Pairing the squares of a quadratic Hamiltonian

A particle in the plane has coordinates x, y and momenta p, q, with [x, p] = [y, q] = i. Find the lowest energy E₀ of H = (p − 2y)² + (3x + q)² + (3x)² + (x + y)².

E₀ is rounded down, and the product state's energy is rounded up. Percentages come from the rounded numbers as printed.

Number the squared operators in order, with [Lⱼ, Lₖ] = icⱼₖ. Then Lⱼ² + Lₖ² ≥ |cⱼₖ|, the difference being (Lⱼ ± iLₖ)†(Lⱼ ± iLₖ). The pairings give
  c₁₂ = −3 − 2 = −5 and c₃₄ = 0: H ≥ 5
  c₁₃ = −3 and c₄₂ = 1: H ≥ 4
  c₁₄ = −1 and c₂₃ = 0: H ≥ 1

Rotating L₂, L₃ and L₄ keeps H, and turns the first pairing's bound into n·(e ± b) for any unit vector n, where e and b are the two columns above. A rotation of all four makes two pairs that commute with each other, so the best n is sharp. Here e + b = (−5, −2, −1) and e − b = (−5, −4, −1), with squared lengths 30 and 42. So E₀ = √42 > 6.480.

With symmetrized products, H = 19x² + 2xy + 6xq + 5y² − 4yp + p² + q². The best centred product state has √(19·1) + √(5·1) = √19 + √5 < 6.595, which is 1.8% too high, while the best plain pairing, 5, is 23% too low.